Building the Kantorovich potential of five electrons on 9 sites of a square lattice

A finite lattice model has five electrons, at most one per site. The sites are A (2,0), B (3,1), C (0,2), D (1,2), E (2,2), F (3,2), G (2,3), H (1,4), J (2,4):

      A
        B
  C D E F
      G
    H J

The Coulomb pair energy 36/r is rounded to w = 36, 25, 18, 16, 13, 12, 11, 10, 9, 9 at squared distances r² = 1, 2, 4, 5, 8, 9, 10, 13, 16, 17. The mean occupations are ρ = A 0.4, B 0.4, C 0.8, D 0.6, E 0.4, F 0.4, G 0.6, H 0.8, J 0.6. A plan is a mixture of configurations (lists of occupied sites) with these means, and V is the least mean repulsion of any plan. No quantum state with these occupations has less.

The pair energies are
   B  C  D  E  F  G  H  J
A 25 13 16 18 16 12  9  9
B    11 16 25 36 16 10 11
C       36 18 12 16 16 13
D          36 18 25 18 16
E             36 36 16 18
F                25 13 16
G                   25 36
H                      36

Given any potential u on the sites, call a configuration's repulsion minus its sum of u its net energy. If c is the lowest of the 126 net energies, averaging gives V ≥ c + Σ u_i ρ_i. Start from the Hartree potential Σ_{j≠i} w_ij ρ_j, rounded: u = A 63, B 77, C 73, D 102, E 113, F 91, G 105, H 79, J 92. The lowest is ADFGJ, with c = 189 − 63 − 102 − 91 − 105 − 92 = −264, so V ≥ −264 + 438.6 = 174.6.

If every lowest configuration has at most k electrons in a set S, but ρ(S) > k, raising u on S by δ gains δ(ρ(S) − k), until a fuller configuration ties. Each step scans many sets for an S with a large gain. It lists the configurations that are lowest, then one that ties with them soonest and its present net energy.
1. S = CDGHJ has ρ = 3.4 but gets 3 from ADFGJ. BCDGJ has 4 there, at 196 − 77 − 73 − 102 − 105 − 92 = −253, so δ = 11. Now u = (63, 77, 84, 113, 113, 91, 116, 90, 103), c = −297, V ≥ 179.
2. S = CH has ρ = 1.6 but gets at most 1 from ADFGJ, BCDGJ. BCEHJ has 2 there, at 174 − 77 − 84 − 113 − 90 − 103 = −293, so δ = 4. Now u = (63, 77, 88, 113, 113, 91, 116, 94, 103), c = −301, V ≥ 181.4.
3. S = AC has ρ = 1.2 but gets 1 from BCDGJ, BCEHJ. ACEGH has 2 there, at 179 − 63 − 88 − 113 − 116 − 94 = −295, so δ = 6. Now u = (69, 77, 94, 113, 113, 91, 116, 94, 103), c = −307, V ≥ 182.6.
4. S = CDEFGHJ has ρ = 4.2 but gets 4 from ACEGH, ACEHJ, ACFGH, BCDGJ, BCEHJ. CDFGH has 5 there, at 204 − 94 − 113 − 91 − 116 − 94 = −304, so δ = 3. Now u = (69, 77, 97, 116, 116, 94, 119, 97, 106), c = −319, V ≥ 183.2.
5. S = ABDH has ρ = 2.2 but gets at most 2 from ACEGH, ACEHJ, ACFGH, BCDGJ, BCEHJ, CDFGH, CDFGJ. ADFGH has 3 there, at 177 − 69 − 116 − 94 − 119 − 97 = −318, so δ = 1. Now u = (70, 78, 97, 117, 116, 94, 119, 98, 106), c = −321, V ≥ 183.4.

The lowest configurations can now be mixed into ρ, and such a plan attains the bound:
probability | configuration | repulsion | sum of u
0.2 | ACEHJ | 13 + 18 + 9 + 9 + 18 + 16 + 13 + 16 + 18 + 36 = 166 | 487
0.2 | ADFGH | 16 + 16 + 12 + 9 + 18 + 25 + 18 + 25 + 13 + 25 = 177 | 498
0.2 | BCDGJ | 11 + 16 + 16 + 11 + 36 + 16 + 13 + 25 + 16 + 36 = 196 | 517
0.2 | BCEHJ | 11 + 25 + 10 + 11 + 18 + 16 + 13 + 16 + 18 + 36 = 174 | 495
0.2 | CDFGH | 36 + 12 + 16 + 16 + 18 + 25 + 18 + 25 + 13 + 25 = 204 | 525
Hence V = 0.2·166 + 0.2·177 + 0.2·196 + 0.2·174 + 0.2·204 = 183.4, which is 36.24 below the mean field, Σ_{i<j} w_ij ρ_i ρ_j = 219.64. Relative to that 36.24, the gap was 24% initially, 12% after step 1, 2.2% after step 3 and 0.55% after step 4.

Other starting points would have given:
trial potential | u, rounded | lowest | V ≥ | gap
zero | 0, 0, 0, 0, 0, 0, 0, 0, 0 | ABCGH, ABCHJ, ACFHJ | 153 | 84%
the Fermi–Amaldi potential, 4/5 of Σ_{j≠i} w_ij ρ_j | 51, 62, 59, 82, 90, 72, 84, 64, 74 | ACEFJ | 175.4 | 22%
the potential of ρ less the one unit of charge nearest the site (its own first) | 50, 58, 66, 88, 91, 69, 91, 72, 78 | ADFGH | 178.8 | 13%